The first gap of a non-separable two-dimensional optical lattice, without searching the zone

An atom in the infinite continuum has H = −(∂x² + 0.75∂y²) + V, of period 2π in each coordinate, with

V = −0.8 C₁ − 0.8 C₂ + 0.1 C₃ − 0.4 C₄
C₁ = cos x
C₂ = cos y
C₃ = cos x cos y
C₄ = cos 2y

All quantities are dimensionless, and Eₙ(k) is the nth Bloch level. Bound Δ = min E₂(k) − max E₁(k).

Bounds are rounded outwards (lower ones down, upper ones up). Percentages and bounds on Δ come from the printed numbers.

First compare with separable potentials. For factors in [−1, 1], a product falls short of 1 by at most the sum of their shortfalls, and is at most the mean of their squares. Both bounds are exact at the origin:

−1 + cos x + cos y ≤ C₃ ≤ 1/2 + (1/4) cos 2x + (1/4) cos 2y
V ≥ V₋ = −0.1 − 0.7 cos x − 0.7 cos y − 0.4 cos 2y
V ≤ V₊ = 0.05 − 0.8 cos x + 0.025 cos 2x − 0.8 cos y − 0.375 cos 2y

Their bands are sums of one-dimensional bands, whose edges are periodic or antiperiodic levels. Leaving out the constants:

axis | V₋: band 1 starts above | V₋: band 2 starts above | V₊: band 1 ends below
x | −0.208 | 0.527 | −0.211
y | −0.348 | 0.503 | −0.396

So E₁ ≤ 0.05 − 0.211 − 0.396 = −0.557 and, exciting along x, E₂ ≥ −0.1 + 0.527 − 0.348 = 0.079. That proves Δ ≥ 0.636.

Next put walls at x, y = ±π. Every Bloch state is allowed by free (Neumann) walls, and every state within hard (Dirichlet) walls obeys any Bloch condition. So at all k, E₂ is at least the second free level N₂, and E₁ at most the first hard level D₁. The box's states separate by parity. Term by term V ≥ −(0.8×1 + 0.8×1 + 0.1×1 + 0.4×1) = −2.1, and subdividing the cell proves V ≥ v = −1.91.

The factor cosⁿ(x/2) vanishes on the walls, and has ⟨−∂x²⟩ = n²/(8n − 4) and ⟨cos hx⟩ = n!²/[(n − h)!(n + h)!]. The product with n = 2 and 3 has kinetic energy 1/3 + 27/80, and ⟨C₁⟩ = 2/3, ⟨C₂⟩ = 3/4, ⟨C₃⟩ = 1/2 and ⟨C₄⟩ = 3/10. So D₁ ≤ −0.532.

N₂ is the least of the second all-even free level and the other parities' lowest ones. To see how one is bounded, take the lowest that is odd only in x.

function | kinetic energy t | mean square
f₁ = sin(x/2) | 0.25 | 1/2
f₂ = sin(x/2) cos y | 1 | 1/4
f₃ = sin(3x/2) | 2.25 | 1/2
f₄ = sin(3x/2) cos y | 3 | 1/4
f₅ = sin(x/2) cos 2y | 3.25 | 1/4
f₆ = sin(3x/2) cos 2y | 5.25 | 1/4
f₇ = sin(x/2) cos 3y | 7 | 1/4

C₁f₁ = −(1/2) f₁ + (1/2) f₃
C₂f₁ = f₂
C₃f₁ = −(1/2) f₂ + (1/2) f₄
C₄f₁ = f₅
Vf₁ = 0.4 f₁ − 0.85 f₂ − 0.4 f₃ + 0.05 f₄ − 0.4 f₅
C₁f₂ = −(1/2) f₂ + (1/2) f₄
C₂f₂ = (1/2) f₁ + (1/2) f₅
C₃f₂ = −(1/4) f₁ + (1/4) f₃ − (1/4) f₅ + (1/4) f₆
C₄f₂ = (1/2) f₂ + (1/2) f₇
Vf₂ = −0.425 f₁ + 0.2 f₂ + 0.025 f₃ − 0.4 f₄ − 0.425 f₅ + 0.025 f₆ − 0.2 f₇

Orthogonal to f₁ and f₂, H ≥ t + v ≥ 2.25 − 1.91 = 0.34. So E = −0.14 is a lower bound if the Schur complement of H − E on f₁ and f₂ is nonnegative. Each other function lowers that by at most the product of its couplings over t + v − E, which leaves 1/2 × [[a, b], [b, c]], with
a = 0.79 − 0.16/0.48 − 0.00125/1.23 − 0.08/1.48 ≥ 0.401
c = 0.67 − 0.000625/0.48 − 0.08/1.23 − 0.0903125/1.48 − 0.0003125/3.48 − 0.02/5.23 ≥ 0.538
|b| = |−0.425 + 0.01/0.48 + 0.01/1.23 − 0.085/1.48| ≤ 0.454
As a > 0 and ac ≥ b², this level is at least −0.14. That is no better than the 0.079 from V₋.

In large bases of sines and cosines, Ritz's method and a Schur complement, with V ≥ −1.91 on the omitted functions, give:

walls | first function | its energy | lowest level | second level
free | 1 | 0 | [−0.642, −0.641] | [0.585, 0.586]
free | sin(y/2) | 0.5875 | [0.256, 0.257] | –
free | sin(x/2) | 0.65 | [0.11754, 0.11755] | –
free | sin(x/2) sin(y/2) | 1.2625 | [1.094, 1.095] | –
hard | cos(x/2) cos(y/2) | −0.3375 | [−0.57268, −0.57267] | –

So N₂ ≥ 0.11754, from the sin(x/2) level, D₁ ≤ −0.57267, and Δ ≥ 0.69021. Conversely, E₂ ≤ 0.11755 at k = (1/2, 0) and E₁ ≥ −0.57268 at (1/2, 1/2), so Δ ≤ 0.69023. Reflected in the walls, a box's states are Bloch states, and here the walls lose nothing within the precision. Smaller bases, with at least one function for each level, fall short of that upper bound on Δ as follows.

kinetic energy up to | free functions | N₂ ≥ | D₁ ≤ | Δ ≥ | relative shortfall | time
1 | 7 | −0.97 | −0.33 | −0.64 | 193% | 10 ms
2.5 | 13 | −0.03 | −0.54 | 0.51 | 26% | 15 ms
5 | 24 | 0.1134 | −0.5711 | 0.6845 | 0.83% | 9 ms
10 | 44 | 0.11752 | −0.57264 | 0.69016 | 0.010% | 8 ms

Moving one pair of walls to 0 and 2π gives N₂ ≥ −0.589 and D₁ ≤ 0.13 for x; N₂ ≥ −0.627 and D₁ ≤ 0.3 for y. Each of these fails to separate the bands.